Boundary terms in a cluster bound for the attractive Hubbard model on the zigzag ladder at n = 1

Spin-½ electrons move on an infinite one-dimensional lattice. The bonds are of two types:
  α (first neighbours): j–(j+1), with t = 1
  β (second neighbours): j–(j+2), with t = −1
Each site has four bonds.

  H = −Σ_bonds t T_ij + Σ_sites U d_i,

with T_ij = Σ_σ (c†_iσ c_jσ + h.c.), n_i = n_i↑ + n_i↓ and d_i = n_i↑ n_i↓. Here U = −1. There is n = 1 electron per site, and e is the ground-state energy per site.

Take 5 consecutive sites, numbered 1 to 5. Which equalities between the means of equivalent operators raise its lower bound on e most, starting from equal weights?

Bounds are rounded outwards (lower ones down, upper ones up). Gaps and percentages come from the printed numbers.

Averaging a ground state over the lattice's symmetries keeps its energy and gives equivalent terms equal means. So if a cluster operator h has the same total coefficient, for each type of term, as one cell of H − μ Σ n_i, then e − μ = ⟨h⟩, which is at least the lowest level λ of h over all sectors of particle number and Sᶻ. Each bound has its own best μ, and a cluster's means refer to a mixture of the lowest states of h with the right density. The cluster has the bonds α 12 23 34 45, β 13 24 35. Equal weights give
  h = −0.25(T_12 + T_23 + T_34 + T_45) + (1/3)(T_13 + T_24 + T_35) − 0.2(d_1 + d_2 + d_3 + d_4 + d_5) − μ[0.2(n_1 + n_2 + n_3 + n_4 + n_5)],
and e ≥ −2.1988 at μ ≈ −0.63. The largest sector has 100 states. Some of the means that should agree are (uncertified)
  d_1 0.186, d_2 0.344, d_3 0.415;
  T_12 1.046, T_23 0.645;
  T_13 −1.097, T_24 −0.981;
  n_1 0.777, n_2 1.093, n_3 1.260.

Upper bounds come from trial states. Uncorrelated sites, filled at random so as to minimize just the on-site terms, have energy −0.5. A Hartree–Fock state with no appreciable local spins and about equal densities on all sites gives e ≤ −1.8415. Matrix-product states of bond dimension 16, 40 and 100 give e ≤ −1.7904, −1.8280 and −1.8455. A gap is the distance from a lower bound to −1.8455, relative to the energy −0.5 + 1.8455 = 1.3455 gained over the uncorrelated sites.

If operators F and G are equivalent in the lattice, a multiple of F − G may be added to h, and the best one forces ⟨F⟩ = ⟨G⟩. Below, operators are averaged over the permutations generated by (1 5)(2 4). We write X_ij = Σ_σ (c†_iσ c_jσ + h.c.) n_i,−σ and R_kij = c†_k↑ c†_k↓ (c_i↓ c_j↑ + c_j↓ c_i↑) + h.c. For the five types of operator whose means disagree most, among simple ones on up to three orbitals, imposing just the most violated relation gives
  n_2 T_45 − n_1 T_34, with mean 0.691: e ≥ −2.1482;
  n_3 T_12 − n_1 T_23, with mean 0.687: e ≥ −2.1412;
  n_2 n_3 − n_1 n_2, with mean 0.631: e ≥ −2.1427;
  n_2 n_3 n_4 − n_1 n_2 n_3, with mean 0.617: e ≥ −2.1606;
  n_1 T_24 − n_2 T_35, with mean 0.495: e ≥ −2.1755.
Each step below makes such trials and keeps the best, reoptimizing all coefficients.
step | F | G | ⟨F⟩, ⟨G⟩ before | both after | lower bound | its rise as a share of the starting gap
1 | n_3 T_12 | n_1 T_23 | 1.518, 0.831 | 0.925 | −2.1412 | 16%
2 | n_3 | n_1 | 1.098, 0.882 | 0.980 | −2.1319 | 2.6%
3 | T_12 | T_23 | 0.805, 0.559 | 0.675 | −2.1129 | 5.4%
4 | d_3 T_24 | d_2 T_13 | −0.340, −0.468 | −0.403 | −2.1084 | 1.3%
5 | R_123 | R_312 | −0.103, −0.185 | −0.179 | −2.1039 | 1.3%
6 | X_23 | X_21 | 0.388, 0.308 | 0.372 | −2.0999 | 1.1%
7 | n_2 T_13 | n_3 T_24 | −1.217, −1.285 | −1.215 | −2.0976 | 0.7%
8 | n_2 d_4 | n_1 d_3 | 0.253, 0.188 | 0.206 | −2.0952 | 0.7%
9 | n_3 d_1 | n_2 d_4 | 0.252, 0.206 | 0.219 | −2.0884 | 1.9%

At step 9 the largest mismatch, 0.063 between Y_13 and Y_24 (with Y_ij = Σ_σ (c†_iσ c_jσ + h.c.)(n_i,−σ − n_j,−σ)²), would have gained 0.0006, against 0.0068 for the one kept. Steps 1, 4, 5, 6, 7, 8 and 9 bring in operators that h did not contain. Rounded to three decimals, the final certificate, at μ = −0.59, adds to h
  0.016(n_3 T_12 − n_1 T_23) + 0.205(n_3 − n_1) + 0.188(T_12 − T_23) + 0.093(d_3 T_24 − d_2 T_13) + 0.036(R_123 − R_312) + 0.024(X_23 − X_21) + 0.056(n_2 T_13 − n_3 T_24) + 0.359(n_2 d_4 − n_1 d_3) + 0.259(n_3 d_1 − n_2 d_4).
With 0, 1, 2, … electrons the lowest levels are about 0.00, −0.37, −0.81, −1.13, −1.498, −1.492, −1.499, −1.491, −1.499, −0.61, 0.18. The proved minimum gives e ≥ −1.4994 − 0.59 = −2.0894. A separate certificate, not shown, has less rounded coefficients, and its own minimum over all particle numbers gives −2.0884.

Optimizing the weights of H's terms imposes 6 relations and gives −2.0911. Whole families, with S_i the spin at i, P_ij = c†_i↑ c†_i↓ c_j↓ c_j↑ + h.c. and S_ij = ½ c†_i σ c_j + h.c. (σ being the Pauli matrices), add to that:
family | more relations | lower bound | share of that gap closed
+ X_ij | 6 | −2.0857 | 2.2%
+ S_k·S_ij | 6 | −2.0884 | 1.1%
+ R_kij | 6 | −2.0884 | 1.1%
+ n_i d_j | 6 | −2.0887 | 1.0%
+ n_k S_i·S_j | 6 | −2.0889 | 0.9%
+ d_k S_i·S_j | 6 | −2.0890 | 0.9%
+ d_k T_ij | 6 | −2.0898 | 0.5%
+ n_k T_ij | 6 | −2.0901 | 0.4%
+ d_i d_j | 2 | −2.0906 | 0.2%
+ S_i·S_j | 2 | −2.0907 | 0.2%
+ n_i n_j | 2 | −2.0909 | 0.1%
+ n_k n_i n_j | 2 | −2.0909 | 0.1%
+ P_ij | 2 | −2.0909 | 0.1%
+ Y_ij | 2 | −2.0909 | 0.1%
+ the families on up to two orbitals together | 22 | −2.0841 | 2.9%
+ the families on up to three orbitals together | 60 | −2.0812 | 4.0%
The first eight families' largest mismatches at the optimized weights are X_23 0.401 against X_21 0.368; S_1·S_23 0.142 against S_3·S_12 0.113; R_123 −0.118 against R_312 −0.204; n_2 d_4 0.235 against n_1 d_3 0.214; n_2 S_4·S_5 −0.027 against n_1 S_3·S_4 −0.039; d_1 S_2·S_3 −0.026 against d_3 S_1·S_2 −0.033; d_3 T_12 0.328 against d_1 T_23 0.294; n_3 T_12 0.926 against n_1 T_23 0.880.
The last row took 2 s from a warm start, and the nine chosen relations reach 94% of its gain over their starting point.

The gap 0.2357 of the best bound splits among the terms of H by the difference of their uncertified means:
term | coefficient per site | mean in the bound | in the best trial state | part of the gap
d_i | −1 | 0.283 | 0.281 | 0.002
T_ij on α bonds | −1 | 0.704 | 0.638 | 0.066
T_ij on β bonds | 1 | −1.095 | −0.927 | 0.168

Result: −2.0812 ≤ e ≤ −1.8455, a gap of 18%. The lower bound comes from adding the families on up to three orbitals together, by a separate certificate that is not shown.